The 6hγ level of SiH¹⁴⁺ at R = 5 bohr

An electron in ℝ³ has H = −½Δ − 14/r_A − 1/r_B in atomic units, with A and B fixed 5 apart. In ξ = (r_A+r_B)/5 and η = (r_B−r_A)/5, 6hγ has axial angular momentum m = 4, no node in ξ and one node in η. We enclose the 6hγ eigenvalue E.

Bounds are rounded outwards (lower ones down, upper ones up). Gaps and percentages come from the printed numbers, unless stated otherwise.

At R = 0 the level is the 6h state of charge 15, at −25/8. 5gγ and 6hγ never cross, so at large R they end at −98/25 (n = 5 on A) and −49/18 (n = 6 on A), 6hγ with parabolic numbers n₁ = 0, n₂ = 1. The multipole series −49/18 − 1/R − 9/(14R²) + 261/(98R³) estimates −2.9266, without proof.

With E = −(2/25)p², 2r_Ar_B(H−E) splits into
X = −∂(ξ²−1)∂ + 16/(ξ²−1) + p²(ξ²−1) − 75ξ on ξ > 1 and Y = −∂(1−η²)∂ + 16/(1−η²) + p²(1−η²) − 65η on |η| < 1.
Let α be X's lowest eigenvalue, and β Y's second. Both grow with p, and they cancel at the p of 6hγ. So any p and λ with α ≥ λ ≥ −β prove E ≥ −(2/25)p², and the reverse inequalities prove the reverse.

For a lower bound take p = 6.08 and λ = −41.8, and put ν = 75/2p = 1875/304 and x = 12.16(ξ−1). Expand in Laguerre functions, f = x² e^(−x/2) Σ cₖLₖ⁽⁴⁾(x), whose squared norms go as the binomials C(k+4,4). X is the diagonal 24.32(k+5/2) − ν(ν−1) − 75, plus D†D with D = x d/dx + x/2 − 1571/304, minus 97.28/(x+24.32). D†D is a sum of squares that link neighbouring k. The last term is −4 plus more squares, since f²x/(x+24.32) is the minimum of (f−d)² + xd²/24.32 over a second series d with coefficients dₖ. Dropping the squares that reach k ≥ 2 can only lower X + 41.8. It leaves a diagonal tail ≥ 40.3 and this form, exact in the proof and rounded here:
−8.274c₀² + 80.23c₁² + (3.168c₀ + 5c₁)² + 4(c₀ − d₀)² + 20(c₁ − d₁)² + 0.8224(d₀ − d₁)².
Gaussian elimination, here and below on the exact form, gives the pivots 4.82 (d₀), 2.44 (c₀), 20.5 (d₁), 10.7 (c₁). Each negative one counts an eigenvalue under λ, and with no negative pivot, α ≥ −41.8.

On series Σ (2l+1)uₗPₗ⁽⁴⁾(η) of associated Legendre functions, Y − 41.8 has the form Σ C(l+4,8)[(2l+1)(l²+l−106.8)uₗ² + 65(l+5)(uₗ−uₗ₊₁)² + 36.9664(l+5)(l+6)(uₗ−uₗ₊₂)²/(2l+3)]. Dropping the squares that reach l ≥ 13 leaves a tail ≥ 75.2 and this symmetric 9×9 band matrix:
l | diagonal | to l+1 | to l+2 | pivot
4 | 106.3 | −585 | −302.5 | 106
5 | 1647 | −5850 | −2815 | −1574
6 | 15058 | −32175 | −14639 | 50081
7 | 93932 | −128700 | −55971 | 91959
8 | 444051 | −418275 | −175279 | 243999
9 | 1.710×10⁶ | −1171170 | −475758 | 651942
10 | 5.635×10⁶ | −2927925 | −1.158×10⁶ | 1.92×10⁶
11 | 1.383×10⁷ | −6692400 | – | 4.94×10⁶
12 | 2.368×10⁷ | – | – | 6.09×10⁶
With one negative pivot, β ≥ 41.8 and E ≥ −(2/25)(6.08)² ≥ −2.958.

For an upper bound keep every square, but set the coefficients with k ≥ 2 or l ≥ 13 to zero, which can only raise α and β. At p = 6.02, λ = −42 and ν = 1875/301, X + 42 gives
−9.374c₀² + 73.53c₁² + (3.229c₀ + 5c₁)² + 5(2.229c₁)² + 4(c₀ − d₀)² + 20(c₁ − d₁)² + 0.8306(d₀ − d₁)² + 4.983d₁²,
which is about −5.9 at (d₀, c₀, d₁, c₁) = (6, 8, −1, −1), so α < −42. Y − 42 gives Σ C(l+4,8)[(2l+1)(l²+l−107)uₗ² + 65(l+5)(uₗ−uₗ₊₁)² + 36.2404(l+5)(l+6)(uₗ−uₗ₊₂)²/(2l+3)]:
l | diagonal | to l+1 | to l+2 | pivot
4 | 98.51 | −585 | −296.5 | 98.5
5 | 1572 | −5850 | −2760 | −1902
6 | 14648 | −32175 | −14351 | 44208
7 | 92282 | −128700 | −54872 | 86185
8 | 438638 | −418275 | −171837 | 220758
9 | 1.695×10⁶ | −1171170 | −466414 | 506774
10 | 5.596×10⁶ | −2927925 | −1.136×10⁶ | 635583
11 | 1.632×10⁷ | −6692400 | – | −1.41×10⁷
12 | 4.310×10⁷ | – | – | 5.60×10⁷
With 2 negative pivots, β < 42 and E < −2.899.

Keeping N Laguerre and L Legendre terms, and tuning p, gives these bounds on E. The spreads are the distances between the two bounds on α, and on β, at the true p.
N | L | α spread | β spread | lower | upper | gap/(−E) | time
0 | 0 | – | – | −11.7 | none | – | 8 ms
2 | 3 | 0.4 | 71 | −7.66 | −2.25 | 185% | 8 ms
2 | 5 | 0.4 | 22 | −4.09 | −2.73 | 47% | 8 ms
2 | 7 | 0.4 | 9 | −3.34 | −2.89 | 15% | 9 ms
2 | 9 | 0.4 | 0.3 | −2.944 | −2.917 | 0.92% | 7 ms
3 | 11 | 0.002 | 0.003 | −2.92127 | −2.92106 | 0.0072% | 9 ms
4 | 13 | 3×10⁻⁷ | 2×10⁻⁵ | −2.92108738 | −2.92108666 | 2.5×10⁻⁵% | 8 ms
4 | 15 | 3×10⁻⁷ | 6×10⁻⁸ | −2.921086716 | −2.921086703 | 4.5×10⁻⁷% | 10 ms
The first row, with no squares, solves 10p + 37.5/p − 1406.25/p² = 114. With long cuts but one whole group of squares omitted, the bound is −5.35 without 65(1−η) (83% too low), −4.87 without p²(1−η²) (67% too low), −3.21 without D†D (9.9% too low) and −2.953 without the differences of the dₖ (1.1% too low). The estimate −2.9266 was 0.19% too low.

Uncertified, the eigenfunctions of X and Y for 6hγ have ⟨ξ⟩ = 1.527, ⟨ξ²⟩ = 2.385, ⟨η⟩ = 0.493 and ⟨η²⟩ = 0.318. So ⟨1/r_A⟩ = (2/5)(1.527 + 0.493)/(2.385 − 0.318) = 0.391, ⟨1/r_B⟩ = (2/5)(1.527 − 0.493)/(2.385 − 0.318) = 0.200. Their unrounded values give ⟨−½Δ⟩ = 2.75 and, by the virial theorem, dE/dR = 0.034.

Changing the number of η nodes from 1, cuts that reach a gap of 0.01% before rounding give:
level | ξ, η nodes | p | N | L | E
5gγ | 0, 0 | 7.2 | 3 | 10 | [−4.1095, −4.1090]
6hγ | 0, 1 | 6.0 | 3 | 11 | [−2.9213, −2.9210]
7iγ | 0, 2 | 5.3 | 4 | 12 | [−2.2055, −2.2054]
8kγ | 0, 3 | 4.7 | 5 | 12 | [−1.7311, −1.7310]
9lγ | 0, 4 | 4.2 | 5 | 13 | [−1.3889, −1.3887]